Contact forces on a line: energy bounds for AABBC with masses 1 : 3 : 2

Particles on a continuous line, at zero total momentum, have H = Σpᵢ²/2mᵢ − Σgᵢⱼ δ(xᵢ − xⱼ), with ħ = 1, masses m_A = 1, m_B = 3 and m_C = 2, and couplings g_AA = 1, g_AB = 1, g_AC = −1, g_BB = 3 and g_BC = 1. Like particles are bosons. Bound the bottom E of the spectrum of AABBC, and test its stability.

Bounds given as decimals are rounded outwards (lower ones down, upper ones up), and decimal values of ε down. Percentages come from the printed numbers.

Pairs. If the kinetic energy is shared out as Σaᵢⱼpᵢⱼ², with pᵢⱼ conjugate to xᵢ − xⱼ, each attractive pair contributes at least −g²/4a. With μ the reduced mass, the naive a = 1/(8μ) drops the pairs' overall motion, and Hall and Post's a = (mᵢ + mⱼ)/(2μΣm) does not. Their optimized version also mixes spectators' momenta into each pᵢⱼ (particles are numbered alphabetically). Percentages are gaps to the best upper bound, relative to its size.
The attractive pairs AA, AB, BB and BC get a = (1/4, 1/6, 1/12, 5/48) and E ≥ −1 + 4 × (−3/2) − 27 + 2 × (−12/5) = −194/5 (245%), or a = (1/5, 4/15, 1/5, 5/24) and E ≥ −5/4 + 4 × (−15/16) − 45/4 + 2 × (−6/5) = −373/20 (66%). With p₁₂ = (p₁ − p₂)/2, p₁₃ = (p₁ − p₃)/2 − (11/37)p₂ − (31/74)p₄ − (29/74)p₅, p₃₄ = (p₃ − p₄)/2 and p₃₅ = (p₃ − p₅)/2 + (3/10)(p₁ + p₂) + (7/20)p₄, the shares can be a = (0.3381, 0.2598, 0.3178, 0.1918), rounded down, and E ≥ −14.28 (27%).

Orderings. Cut space into the orderings of the particles, and split each contact's g into shares y and y′ for the two orderings that meet there. In one ordering, give the particles numbers u that step up by y from left to right. Completing the squares |∂ᵢΨ + 2mᵢuᵢΨ|², with Σmu shifted to 0, absorbs those shares and leaves the energy ε = −2[Σmu² − (Σmu)²/Σm], so E ≥ min ε. One choice is y = g/2. Another is Barta's, 2mᵢuᵢ = −∂ᵢ ln ψ for ψ = exp(−Σκᵢⱼ|xᵢ − xⱼ|) with κ = μg, and then ε is ψ's local energy. Mirror images are counted together.
Here κ = 1/2 (AA), 3/4 (AB), −2/3 (AC), 9/2 (BB) and 6/5 (BC).
ordering | ε for y = g/2 | 2mu from ψ | its ε
AABBC | −111/5 | −4/3, −1/3, −21/5, 24/5, 16/15 | −8.01
AABCB | −33/4 | −4/3, −1/3, −21/5, −4/3, 36/5 | −12.97
AACBB | −66/5 | −4/3, −1/3, −56/15, −9/5, 36/5 | −13.61
ABABC | −44/5 | −4/3, −57/10, 7/6, 24/5, 16/15 | −11.11
ABACB | −41/20 | −4/3, −57/10, 7/6, −4/3, 36/5 | −16.07
ABBAC | −74/5 | −4/3, −57/10, 33/10, 8/3, 16/15 | −11.96
ABBCA | −329/20 | −4/3, −57/10, 33/10, 12/5, 4/3 | −10.45
ABCAB | −11/5 | −4/3, −57/10, 0, −1/6, 36/5 | −14.96
ABCBA | −7 | −4/3, −57/10, 0, 57/10, 4/3 | −12.61
ACABB | −209/20 | −4/3, −12/5, −5/3, −9/5, 36/5 | −12.90
ACBAB | −25/4 | −4/3, −12/5, −33/10, −1/6, 36/5 | −12.80
BAABC | −12 | −36/5, 1/6, 7/6, 24/5, 16/15 | −13.46
BAACB | −69/20 | −36/5, 1/6, 7/6, −4/3, 36/5 | −18.42
BABAC | −26/5 | −36/5, 1/6, 33/10, 8/3, 16/15 | −14.31
BACAB | −1 | −36/5, 1/6, 0, −1/6, 36/5 | −17.31
BBAAC | −81/5 | −36/5, 9/5, 5/3, 8/3, 16/15 | −14.41
Halving is limited by AABBC, where u = (0, 1/2, 1, 5/2, 3) and E ≥ −2[40 − 17²/10] = −111/5 (98%). Barta's choice is limited by BAACB, and gives E ≥ −18.42 (64%).

Best shares. Maximizing min ε, with y + y′ ≥ g at each contact, is a convex problem, whose solution is rounded here. The last column compares its multipliers with the orderings' probabilities in the best one-term trial state, each rounded so that they add up to 1.
ordering | y | ε | probability
AABBC | 0.5, −0.12, 1.5, −0.16 | −11.43 | 0.166 / 0.238
AABCB | 0.5, −0.38, 0.62, 1.16 | −11.51 | 0.066 / 0.059
AACBB | 0.5, −0.67, 0.38, 1.5 | −11.42 | 0.093 / 0.073
ABABC | 0.15, 1.12, 0.54, −0.31 | −11.42 | 0.075 / 0.084
ABACB | 0.04, 1.38, −0.98, 1.31 | −11.43 | 0.025 / 0.021
ABBAC | 0.14, 1.5, 0.46, −0.9 | −11.48 | 0.165 / 0.139
ABBCA | −0.07, 1.5, 0.15, −0.1 | −11.46 | 0.114 / 0.139
ABCAB | 0, 0.82, −0.02, 1.03 | −11.49 | 0.018 / 0.019
ABCBA | −0.03, 0.85, 0.85, −0.03 | −11.36 | 0.034 / 0.038
ACABB | 0, −0.33, 0.47, 1.5 | −11.46 | 0.043 / 0.047
ACBAB | −0.06, 0.18, 0.53, 1.07 | −11.38 | 0.030 / 0.034
BAABC | 0.85, 0.5, 0.5, −0.35 | −11.52 | 0.024 / 0.021
BAACB | 0.96, 0.5, −0.98, 1.35 | −11.39 | 0.007 / 0.005
BABAC | 0.86, 0.79, 0.5, −0.94 | −11.37 | 0.052 / 0.034
BACAB | 1, −0.02, −0.02, 1 | −11.53 | 0.002 / 0.002
BBAAC | 1.5, 0.21, 0.5, −1 | −11.48 | 0.086 / 0.047
So E ≥ −11.53, and with six decimals in y, E ≥ −11.45 (1.9%, 0.1 s).

Upper bounds. The state exp(−Σ c × gap between neighbours) is continuous if each rate c depends only on the two groups that the gap separates, and an ordering then has weight Π1/c, as does its mirror image.
Barta's ψ has c = 4/3 (A|ABBC), 36/5 (B|AABC), 16/15 (C|AABB), 5/3 (AA|BBC), 211/30 (AB|ABC), 56/15 (AC|ABB), 27/5 (BB|AAC) and 88/15 (BC|AAB), and the weighted mean of its unrounded ε gives E ≤ −10.74. Rates (1.7, 6.9, 1.7, 2.5, 7.1, 3.9, 5.2, 6.5) give −11.14, and a sum of six such terms gives −11.24 (11 s).

Result. The same method bounds the fragments, whose energies are the break-up thresholds. For the whole cluster, −11.45 ≤ E ≤ −11.24. The thresholds obey E(AABB) ≥ −10.65, E(ABBC) ≥ −9.84, E(BBC) + E(AA) ≥ −9.33 and E(ABB) + E(AC) ≥ −8.21, and the rest are no lower than the last, so AABBC is stable by at least 0.59.